19 + 10 unequal charges on the sphere S² with the Gaussian core exp(−3r²)

29 classical particles lie on the unit sphere in ℝ³: 19 of kind A with charge q = 1 and 10 of kind B with charge q = 2. A pair at chord distance r has the energy qq′ times exp(−3r²). Enclose the lowest total energy E₀.

Bounds are rounded outwards (lower ones down, upper ones up). Unless stated otherwise, gaps come from the printed bounds, and shares of the gap are rounded so that they add up.

With t = x·y = 1 − r²/2, two unit charges have f(t) = exp(6t − 6). The zonal polynomials of S² are P₁ = t, P₂ = (3t² − 1)/2, P₃ = (5t³ − 3t)/2, P₄ = (35t⁴ − 30t² + 3)/8, … By the addition theorem, Σ_ij z_i z_j P_k(t_ij) ≥ 0 for any weights z.

First take z = q. Then any h = Σ c_k P_k ≤ f with c₁, c₂, … ≥ 0 gives E₀ ≥ [1521c₀ − 59h(1)]/2, as Σq = 39 and Σq² = 59. That is the Delsarte–Yudin problem for M = 1521/59 ≈ 25.78 equal particles. If their low multipoles vanished, a particle's partners would have Σ t^j = M⟨t^j⟩ − 1, with the uniform average ⟨t^j⟩, that is −1, 7.5932, −1, 4.1559, −1, 2.6828, … The best h of degree m touches f at the nodes t of their Gauss or Radau rule, with weights w, and proves 29.5 Σ w f. The table skips some m, and uses the unrounded t and w.
m | t (w) | f(t) | lower bound
1 | −0.040 (24.78) | 0.001946 | 1.4
2 | −1 (6.16), 0.277 (18.62) | 6.144×10⁻⁶, 0.01308 | 7.1
3 | −0.598 (12.27), 0.506 (12.51) | 6.853×10⁻⁵, 0.05167 | 19.1
4 | −1 (2.7), −0.329 (12.5), 0.608 (9.57) | 6.144×10⁻⁶, 0.0003441, 0.09503 | 26.96
5 | −0.790 (6.67), −0.067 (10.76), 0.678 (7.35) | 2.163×10⁻⁵, 0.001661, 0.1450 | 31.98
8 | −1 (0.45), −0.841 (3.86), −0.405 (7.08), 0.192 (7.81), 0.729 (5.58) | 6.144×10⁻⁶, 1.599×10⁻⁵, 0.0002185, 0.007843, 0.1966 | 34.209

A single h touches f at the same t for all pairs, whatever their charges. Instead give pairs of the kinds a and b their own h_ab = c_ab + Σ G_k[a, b] P_k ≤ f. If the matrices G_k are positive semidefinite, each multipole term T_k = ½ Σ_ij q_i q_j G_k[a_i, a_j] P_k(t_ij) is nonnegative, and E is a constant plus Σ_pairs qq′(f − h_ab) + Σ T_k. A certificate of degree 4, checked in interval arithmetic, is
h_AA = 0.0583 + 0.1658 P₁ + 0.1811 P₂ + 0.1387 P₃ + 0.0651 P₄
h_AB = 0.0563 + 0.1513 P₁ + 0.1629 P₂ + 0.118 P₃ + 0.0501 P₄
h_BB = 0.0534 + 0.1381 P₁ + 0.1466 P₂ + 0.1011 P₃ + 0.0392 P₄
The G_k pass an exact positivity test, with determinants 5.3×10⁻⁶, 1.3×10⁻⁵, 9.9×10⁻⁵, 4.2×10⁻⁵. The constant is qq′c_ab for each pair, less ½q² Σ_k G_k[a, a] for each particle:
E₀ ≥ 171 × 0.0583 + 380 × 0.0563 + 180 × 0.0534 − 9.5 × 0.5507 − 20 × 0.425 = 27.24365.

Semidefinite programs give the best certificates. The middle columns are the dual optimum's nearest shell with at least 0.05 partners, as t (partners), and are uncertified.
degree | A around A | A around B | B around B | lower bound | seconds
1 | −0.017 (18) | −0.04 (19) | −0.063 (9) | 1.4 | 0.06
2 | 0.31 (14.01) | 0.278 (13.72) | 0.246 (7.1) | 7.2 | 0.1
4 | 0.657 (8.11) | 0.605 (5.95) | 0.558 (4.4) | 27.28 | 0.1
6 | 0.777 (6.18) | 0.693 (2.45) | 0.644 (4.12) | 34.052 | 0.2
9 | 0.822 (4.76) | 0.701 (1.41) | 0.655 (4.47) | 34.697 | 0.5
15 | 0.829 (4.47) | 0.688 (1.55) | 0.658 (4.36) | 34.714 | 0.7
24 | 0.829 (4.44) | 0.692 (1.5) | 0.658 (4.37) | 34.716 | 1.2

The best of 800 numerical descents (point group C1) has its nearest pairs in these ranges (up to four in a row).
pairs | t (partners) | energy of all such pairs
A around A | 0.89 to −0.13 (11.05), −0.2 to −0.98 (6.95) | 14.9793
A around B | 0.77 to 0.51 (2.9), 0.44 to −0.99 (16.1) | 11.2202
B around B | 0.67 to 0.63 (3.4), 0.08 to −0.17 (2.6), −0.49 to −0.56 (0.6), −0.64 to −0.78 (1.8) | 8.6187
So 34.716 ≤ E₀ ≤ 34.819. Relative to the correlation energy (the 26.10 saved over random positions), the gap is 2.3% with a single h of degree 8, and with matrices 128% at degree 1, 106% at 2, 29% at 4, 2.9% at 6, 0.47% at 9, 0.40% at 15 and 0.39% at 24.

From unrounded values, the last gap comes from f − h on AB pairs (23%), f − h on AA pairs (12%), f − h on BB pairs (10%), T₆ (10%) and other terms, each no larger (45% in all). In the degree-24 certificate, the top eigenvectors of G₁, G₂, …, times the charges, weight a B 1.89, 1.87, 1.82, 1.73, 1.56, 1.25, 0.66, −0.21 times as much as an A, against the charge ratio 2.